Second-order bounds on the valence population of N in HNCl⁻

HNCl⁻ lies in the yz plane, with z pointing from N to Cl and H on the +y side. It has N–H = 1.05 Å, N–Cl = 1.90 Å and ∠HNCl = 95°. Ĥ is the Coulomb Hamiltonian of 14 electrons (12 more are frozen) in 9 orbitals: 6a′² 7a′² 8a′² 2a″² 9a′² 10a′² 3a″² of Hartree–Fock (RHF) in aug-cc-pVDZ, and the 2 virtual combinations closest to the STO-3G space. Its rounded integrals define a finite-basis problem, not the continuum one. Energies are in Eh, with totals counted from E(RHF) = −514.467 Eh. The Fock levels are 6a′ −0.885 (58% on Cl), 7a′ −0.715, 8a′ −0.316 (50% on N), 2a″ −0.245 (79% on Cl), 9a′ −0.235 (75% on Cl), 10a′ −0.177 (62% on Cl), 3a″ −0.108 (77% on N), 11a′ 0.500 (71% on N) and 12a′ 0.826 (55% on H). Percentages are uncertified weights of orbitals on atoms and, below, of vectors in excitations i → a of the RHF determinant (only the largest are listed).

ψ is the lowest of 302 ¹A′ states (in Cs), and A is the valence population of N, the number of electrons in its atomic orbitals. Operators are projected on these states. Atomic orbitals are the valence STO-3G functions, projected on the active orbitals and Löwdin-orthogonalized. Enclose ⟨A⟩ in ψ with a width quadratic in the error of the trial states φ: the normalized Møller–Plesset wavefunctions through a given order. A sharp floor under the second level may be used. Bounds are rounded outwards. Widths are taken from the printed bounds; other table entries, intermediate steps and diagnostics use unrounded values.

As exceptions, shares of the width and ratios quoted in the text come from the printed numbers. The bound s on the sine of φ's angle to ψ is rounded up.

The one-electron matrix of A has the rounded eigenvalues 0 (×5), 1 (×4). Filling the unrounded ones from either end with 7 pairs gives A₋ = 4 ≤ A ≤ A₊ = 8. The second ¹A′ level (82% 10a′ → 11a′), rounded down, is β = 0.243. A verified Cholesky factorization of Ĥ − β plus a rank-one term proves that only ψ lies below it (this step needs the whole matrix, and is not timed below). Let E and a be the means in φ, r = (Ĥ − E)φ, σ = ‖r‖ and f = (A − a)φ. By Temple and Eckart, the sine of φ's angle to ψ is at most s = σ/√(σ² + (β − E)²).

For x ⊥ φ, subtracting [Ĥ, |x⟩⟨φ| − |φ⟩⟨x|] from A leaves ⟨A⟩ unchanged since ψ is an eigenstate (the hypervirial theorem). In φ, the mean becomes a′ = a − 2⟨r, x⟩ and the spread ρ = ‖f − Kx‖, where K is Ĥ − E projected off φ. Splitting ψ along and across φ then puts ⟨A⟩ between a′ ∓ 2sρ + s²(A∓ − a′ ∓ 2σ‖x‖), and solving Kx ≈ f removes the term linear in s.

Order 3 has E = −0.0494 and σ = 0.01530, so s = 0.01530/√(0.01530² + 0.2924²) ≈ 0.0523. It has a = 5.7144, ‖f‖ = 0.8164 and ⟨r, f⟩ = −0.000229. On f, K has mean 0.92917 and root mean square 0.97532, so the best multiple is x = (0.92917/0.97532²) f = 0.977 f, with ρ = 0.8164×√(1 − (0.92917/0.97532)²) ≈ 0.248. With x minimizing ρ among m vectors f, Kf, …:
m | ms | ρ | ‖x‖ | a′ | 2sρ | lower | upper
0 | – | 0.816 | 0 | 5.7144 | 0.0854 | 5.62 | 5.81
1 | 1 | 0.248 | 0.797 | 5.7149 | 0.0259 | 5.684 | 5.748
2 | 6 | 0.118 | 0.970 | 5.7168 | 0.0124 | 5.699 | 5.736
4 | 11 | 0.0287 | 1.07 | 5.7182 | 0.00301 | 5.710 | 5.728
8 | 16 | 0.00526 | 1.08 | 5.7184 | 0.000550 | 5.713 | 5.726
16 | 22 | 0.000157 | 1.08 | 5.7183 | 1.64×10⁻⁵ | 5.713 | 5.725

At m = 8 the bounds are 5.7184 − 0.000550 − 0.00273×(1.718 + 0.033) and 5.7184 + 0.000550 + 0.00273×(2.282 + 0.033). The two terms in ρ are then 8.5% of the width, against 90% at m = 0. The last x is 43% 9a′ → 11a′, 12% 8a′ → 12a′ and 12% 10a′ → 11a′, and its largest contributions to a′ − a are 0.0025 (9a′ → 11a′), −0.0014 (8a′ → 12a′) and 0.0010 (8a′ → 11a′).

Diagonalization gives 5.71830, from which these errors are counted. Each row uses the first m within 15% of its best width, and the last column divides its width by 0.0333, the distance from RHF's 5.6850 to the uncertified true 5.7183 (A₋ or A₊ marks a bound no better than that):
φ | dimension | σ | s | error of a | of the last a′ | width at m = 0 | m used | lower | upper | relative width
RHF | 1 | 0.270 | 0.744 | −0.033 | 0.0080 | 4.0 | 4 | 4.2 | 7.5 | 99
order 1 | 76 | 0.0881 | 0.295 | −0.029 | 0.0015 | 1.4 | 4 | 5.52 | 5.96 | 13
order 2 | 302 | 0.0352 | 0.120 | −0.0089 | 0.00010 | 0.46 | 8 | 5.691 | 5.754 | 1.9
order 3 | 302 | 0.0153 | 0.0523 | −0.0039 | 1.9×10⁻⁵ | 0.19 | 8 | 5.713 | 5.726 | 0.39
order 4 | 302 | 0.00685 | 0.0235 | −0.0018 | 6.2×10⁻⁶ | 0.079 | 16 | 5.7173 | 5.7196 | 0.069
order 6 | 302 | 0.00154 | 0.00525 | −0.00032 | 1.1×10⁻⁶ | 0.018 | 16 | 5.71824 | 5.71837 | 0.0039

From order 1 to order 6, s falls 56-fold, the plain width 78-fold and the corrected one 3400-fold. The RHF value, 5.684971, is first excluded by order 2, and order 6 proves that correlation in this space raises ⟨A⟩ by 0.03326 to 0.03340. The net charge on N, 5 − ⟨A⟩, lies in [−0.71837, −0.71824]. Of the uncertified shift, 0.0333, changes of occupation (chiefly 8a′ −0.019, 9a′ −0.026, 10a′ −0.014, 11a′ +0.049 and 12a′ +0.028) supply 0.0183. The other 0.0150 is off-diagonal, A_pq times the density matrix, with its largest terms from 9a′–11a′ (2×0.337×0.0385 ≈ 0.026), 8a′–12a′ (2×0.324×(−0.0152) ≈ −0.0098) and 8a′–11a′ (2×0.167×0.0262 ≈ 0.0088).

Changing N–Cl from 1.90 Å, with new orbitals, order 6 gives:
N–Cl | RHF | range | s | m | ρ | a′ | lower | upper
1.70 Å | 5.853 | [4, 8] | 0.0026 | 16 | 3.9×10⁻⁵ | 5.864367 | 5.864354 | 5.864382
2.20 Å | 5.477 | [4, 8] | 0.016 | 16 | 0.00028 | 5.52274 | 5.52237 | 5.52332
2.60 Å | 5.305 | [4, 8] | 0.061 | 16 | 0.0017 | 5.318 | 5.313 | 5.329
3.00 Å | 5.222 | [4, 8] | 0.12 | 8 | 0.011 | 5.213 | 5.193 | 5.256

So ⟨A⟩ falls at each step from 1.70 Å to 3.00 Å.